Magnetization curves of an Ising model on the triangular bilayer, with J₁, J₁′, J₂, J₃ and J₄′

The infinite triangular bilayer consists of the integer points (x, y, z) with z = 0 or 1, with metric R² = x² + xy + y² + z². Each site has a spin σ = ±1, and H = Σ J σᵢσⱼ, counting each pair once, with couplings labelled by symmetry class.

class | R² | example | pairs per site
1 | 1 | (0,0,0) to (1,0,0), Δz = 0 | 3
1′ | 1 | (0,0,0) to (0,0,1), Δz = ±1 | 1/2
2 | 2 | (0,0,0) to (1,0,1) | 3
3 | 3 | (0,0,0) to (1,1,0) | 3
4′ | 4 | (0,0,0) to (1,1,1), Δz = ±1 | 3

Bound the least energy per site E₀ at each magnetization M from 0 to 1, for (J₁, J₁′, J₂, J₃, J₄′) = (4, 3, 2, 1, 1), (12, 11, 2, 5, 2) and (8, 4, −3, 3, 1).

With spatial averages M = ⟨σ⟩ and C = ⟨σᵢσⱼ⟩, the energy per site is E = 3J₁C₁ + (1/2)J₁′C₁′ + 3J₂C₂ + 3J₃C₃ + 3J₄′C₄′. An inequality that holds in every state of a small cluster can be averaged over all the cluster's symmetry images. That makes it a linear constraint on these moments in any configuration, periodic or not. Below, a, b, c, … are the values on a cluster's sites, in order, and brackets give the classes of their pairs. Coexisting domains of two structures attain the chord between their points (M, E). Kanamori's method proves a chord to be E₀ by writing E minus the chord as a sum of nonnegative terms.

For (4, 3, 2, 1, 1), E = 12C₁ + (3/2)C₁′ + 6C₂ + 3C₃ + 3C₄′. A search of periodic cells suggests these structures, with moments (M, C₁, C₁′, C₂, C₃, C₄′):
I: σ = −1 only where y ≡ 0 mod 2 (4-site cell); (0, −1/3, 1, −1/3, −1/3, −1/3); E = −13/2
II: σ = −1 only at (0,0,0), (0,0,1), (0,1,1), with periods (2,0,0), (0,2,0) (8-site cell); (1/4, −1/6, 1/2, −1/6, −1/6, −1/6); E = −13/4
III: σ = −1 only at (0,0,0), (0,0,1), with periods (2,0,0), (0,2,0) (8-site cell); (1/2, 0, 1, 0, 0, 0); E = 3/2
IV: σ = −1 only at (0,0,0), with periods (2,0,0), (0,2,0) (8-site cell); (3/4, 1/2, 1/2, 1/2, 1/2, 1/2); E = 51/4
V: σ = +1 everywhere; (1, 1, 1, 1, 1, 1); E = 51/2

On the tetrahedron a (1,−1,0), b (−1,0,0), c (0,1,0), d (0,0,1) [ad, bd, cd in class 2; ab, ac, bc in 3], ⟨(a+b+c+d−1)²⟩ = 5 − 8M + 6C₂ + 6C₃ ≥ 1, as the sum is odd, so L₁ = 2 − 4M + 3C₂ + 3C₃ ≥ 0.
On the tetrahedron a (−1,0,0), b (0,0,0), c (0,1,0), d (1,−1,1) [ab, bc in 1; bd in 2; ac in 3; ad, cd in 4′], ⟨(a+b+c+d−1)²⟩ = 5 − 8M + 4C₁ + 2C₂ + 2C₃ + 4C₄′ ≥ 1, so L₂ = 2 − 4M + 2C₁ + C₂ + C₃ + 2C₄′ ≥ 0.
On the tetrahedron a (0,0,0), b (1,0,0), c (0,1,0), d (1,1,1) [ab, ac, bc in 1; bd, cd in 2; ad in 4′], ⟨(a+b+c+d−1)²⟩ = 5 − 8M + 6C₁ + 4C₂ + 2C₄′ ≥ 1, so L₃ = 2 − 4M + 3C₁ + 2C₂ + C₄′ ≥ 0.
On the rhombus a (0,0,0), b (1,0,0), c (0,1,0), d (1,1,0) [ab, ac, bc, bd, cd in 1; ad in 3], ⟨(a+b+c+d−1)²⟩ = 5 − 8M + 10C₁ + 2C₃ ≥ 1, so L₄ = 2 − 4M + 5C₁ + C₃ ≥ 0.
On a (0,0,0), b (1,0,0), c (0,1,0), d (1,1,0), e (0,0,1), f (1,0,1), g (0,1,1), k (1,1,1) [ab, ac, bc, bd, cd, ef, eg, fg, fk, gk in 1; ae, bf, cg, dk in 1′; af, ag, be, bg, bk, ce, cf, ck, df, dg in 2; ad, ek in 3; ak, de in 4′], ⟨(a+b+c+d+e+f+g+k−1)²⟩ = 9 − 16M + 20C₁ + 8C₁′ + 20C₂ + 4C₃ + 4C₄′ ≥ 1, so L₅ = 2 − 4M + 5C₁ + 2C₁′ + 5C₂ + C₃ + C₄′ ≥ 0.
Chord I–II is exact, as E − (13M − 13/2) = (1/8)L₁ + (7/8)L₂ + (1/2)L₃ + L₄ + (3/4)L₅ ≥ 0.
On the sites of L₅, ⟨(a+b+c+d+e+f+g+k−3)²⟩ = 17 − 48M + 20C₁ + 8C₁′ + 20C₂ + 4C₃ + 4C₄′ ≥ 1, so L₆ = 4 − 12M + 5C₁ + 2C₁′ + 5C₂ + C₃ + C₄′ ≥ 0.
Chord II–III is exact, as E − (19M − 8) = (1/8)L₁ + (7/8)L₂ + (1/2)L₃ + L₄ + (3/4)L₆ ≥ 0.
On (0,0,0), (1,1,1) [in class 4′], L₇ = ⟨(1−a)(1−b)⟩ = 1 − 2M + C₄′ ≥ 0.
On (0,0,0), (1,1,0) [in class 3], L₈ = ⟨(1−a)(1−b)⟩ = 1 − 2M + C₃ ≥ 0.
On (0,0,0), (1,0,1) [in class 2], L₉ = ⟨(1−a)(1−b)⟩ = 1 − 2M + C₂ ≥ 0.
On (0,0,0), (1,0,0) [in class 1], L₁₀ = ⟨(1−a)(1−b)⟩ = 1 − 2M + C₁ ≥ 0.
On a (1,−1,0), b (−1,0,0), c (0,0,0), d (0,1,0), e (1,−1,1), f (−1,0,1), g (0,0,1), k (0,1,1) [ac, bc, cd, eg, fg, gk in 1; ae, bf, cg, dk in 1′; ag, bg, ce, cf, ck, dg in 2; ab, ad, bd, ef, ek, fk in 3; af, ak, be, bk, de, df in 4′], ⟨(a+b+c+d+e+f+g+k−5)²⟩ = 33 − 80M + 12C₁ + 8C₁′ + 12C₂ + 12C₃ + 12C₄′ ≥ 1, so L₁₁ = 8 − 20M + 3C₁ + 2C₁′ + 3C₂ + 3C₃ + 3C₄′ ≥ 0.
Chord III–IV is exact, as E − (45M − 21) = (3/4)L₇ + (3/4)L₈ + (15/4)L₉ + (39/4)L₁₀ + (3/4)L₁₁ ≥ 0.
On (0,0,0), (0,0,1) [in class 1′], L₁₂ = ⟨(1−a)(1−b)⟩ = 1 − 2M + C₁′ ≥ 0.
Chord IV–V is exact, as E − (51M − 51/2) = 3L₇ + 3L₈ + 6L₉ + 12L₁₀ + (3/2)L₁₂ ≥ 0.

So in a field, with energy E − hM, M = 0 for 0 < h < 13, M = 1/4 for 13 < h < 19, M = 1/2 for 19 < h < 45, M = 3/4 for 45 < h < 51 and M = 1 for h > 51. A linear program at fixed M also bounds E₀, starting from the range that the one-site moment leaves each term alone (Fréchet's inequalities). The table gives its bound at the M of I, II, III and IV as larger clusters are admitted, and the worst gap there, relative to the 13/2 by which I beats a random arrangement with the same M, which has E = 0.

M | 0 | 1/4 | 1/2 | 3/4 | gap
each term alone (Fréchet) | −51/2 | −51/4 | 0 | 51/4 | 292%
plus L on ≤ 4 sites | −19/2 | −19/4 | 0 | 51/4 | 46%
plus L on ≤ 8 sites | −13/2 | −13/4 | 3/2 | 51/4 | 0

For (12, 11, 2, 5, 2), E = 36C₁ + (11/2)C₁′ + 6C₂ + 15C₃ + 6C₄′. The candidates are:
VI: σ = −1 only where y + z ≡ 0 mod 2 (4-site cell); (0, −1/3, −1, 1/3, −1/3, 1/3); E = −37/2
VII: σ = −1 only at (0,0,0), (1,1,0), (1,0,1), with periods (2,0,0), (0,2,0) (8-site cell); (1/4, −1/6, −1/2, 1/6, −1/6, 1/6); E = −37/4
VIII: σ = −1 only at (0,0,0), (0,1,1), with periods (2,0,0), (0,2,0) (8-site cell); (1/2, 0, 0, 1/3, 0, 1/3); E = 4
IV: M = 3/4, E = 137/4
V: M = 1, E = 137/2

On the centred triangle a (1,−1,0), b (−1,0,0), c (0,0,0), d (0,1,0) [ac, bc, cd in 1; ab, ad, bd in 3], ⟨(a+b+c+d−1)²⟩ = 5 − 8M + 6C₁ + 6C₃ ≥ 1, so L₁₃ = 2 − 4M + 3C₁ + 3C₃ ≥ 0.
On the sites of L₁₁, ⟨(a+b+c+d+e+f+g+k−1)²⟩ = 9 − 16M + 12C₁ + 8C₁′ + 12C₂ + 12C₃ + 12C₄′ ≥ 1, so L₁₄ = 2 − 4M + 3C₁ + 2C₁′ + 3C₂ + 3C₃ + 3C₄′ ≥ 0.
Chord VI–VII is exact, as E − (37M − 37/2) = (21/4)L₄ + (3/2)L₁₂ + (5/4)L₁₃ + 2L₁₄ ≥ 0.
On the sites of L₁₁, ⟨(a+b+c+d+e+f+g+k−3)²⟩ = 17 − 48M + 12C₁ + 8C₁′ + 12C₂ + 12C₃ + 12C₄′ ≥ 1, so L₁₅ = 4 − 12M + 3C₁ + 2C₁′ + 3C₂ + 3C₃ + 3C₄′ ≥ 0.
Chord VII–VIII is exact, as E − (53M − 45/2) = (21/4)L₄ + (3/2)L₁₂ + (5/4)L₁₃ + 2L₁₅ ≥ 0.
Chord VIII–IV is exact, as E − (121M − 113/2) = 9L₈ + 30L₁₀ + 2L₁₁ + (3/2)L₁₂ ≥ 0.
Chord IV–V is exact, as E − (137M − 137/2) = 6L₇ + 15L₈ + 6L₉ + 36L₁₀ + (11/2)L₁₂ ≥ 0.
So M = 0 for 0 < h < 37, M = 1/4 for 37 < h < 53, M = 1/2 for 53 < h < 121, M = 3/4 for 121 < h < 137 and M = 1 for h > 137. At M = 0 the linear program's bound, with Fréchet's inequalities always kept, drops from −37/2 to −65/2 without L₄, −41/2 without L₁₃ and −45/2 without L₁₄. No other single L matters there.

For (8, 4, −3, 3, 1), E = 24C₁ + 2C₁′ − 9C₂ + 9C₃ + 3C₄′. The candidates are:
VI: M = 0, E = −15
IX: σ = −1 only where 2x − y + 3z ≡ 0, 2 mod 6 (12-site cell); (1/3, −1/9, −1/3, 1/3, −1/9, 1/9); E = −7
VIII: M = 1/2, E = −2
X: σ = −1 only where 2x − y + 3z ≡ 0 mod 6 (12-site cell); (2/3, 1/3, 1/3, 5/9, 1/3, 1/3); E = 23/3
V: M = 1, E = 29

On a (2,0,0), b (0,1,0), c (1,2,0), d (2,0,1), e (0,1,1), f (1,2,1) [ad, be, cf in 1′; ab, ac, bc, de, df, ef in 3; ae, af, bd, bf, cd, ce in 4′], ⟨(a+b+c+d+e+f−1)²⟩ = 7 − 12M + 6C₁′ + 12C₃ + 12C₄′ ≥ 1, so L₁₆ = 1 − 2M + C₁′ + 2C₃ + 2C₄′ ≥ 0.
On a (0,0,0), b (1,0,0), c (0,1,0), d (1,1,0), e (1,0,1), f (0,1,1), add these lines, whose means follow the arrows:
  −(a + b + c + d) → −4M
  ab + ac + bd + cd + ef → 5C₁
  −(ae + af + bf + ce + de + df) → −6C₂
  ad → C₃
Over 2⁶ states the least sum is −4, so L₁₇ = 4 − 4M + 5C₁ − 6C₂ + C₃ ≥ 0.
Chord VI–IX is exact, as E − (24M − 15) = 3L₄ + (1/2)L₁₂ + (1/2)L₁₃ + (3/2)L₁₆ + (3/2)L₁₇ ≥ 0.
Chord IX–VIII is exact, as E − (30M − 17) = (7/4)L₄ + (3/4)L₁₃ + L₁₅ + 2L₁₇ ≥ 0.
Chord VIII–X is exact, as E − (58M − 31) = 4L₈ + 11L₁₀ + L₁₁ + 2L₁₇ ≥ 0.
Chord X–V is exact, as E − (64M − 35) = 3L₇ + (15/2)L₈ + (33/2)L₁₀ + 2L₁₂ + (3/2)L₁₇ ≥ 0.
So M = 0 for 0 < h < 24, M = 1/3 for 24 < h < 30, M = 1/2 for 30 < h < 58, M = 2/3 for 58 < h < 64 and M = 1 for h > 64. At M = 0 the linear program's bound drops from −15 to −17 without L₄, −79/5 without L₁₃ and −21 without L₁₇. No other single L matters there.

The searches whose results were kept took 0.2 s, with candidate clusters and inequalities already listed.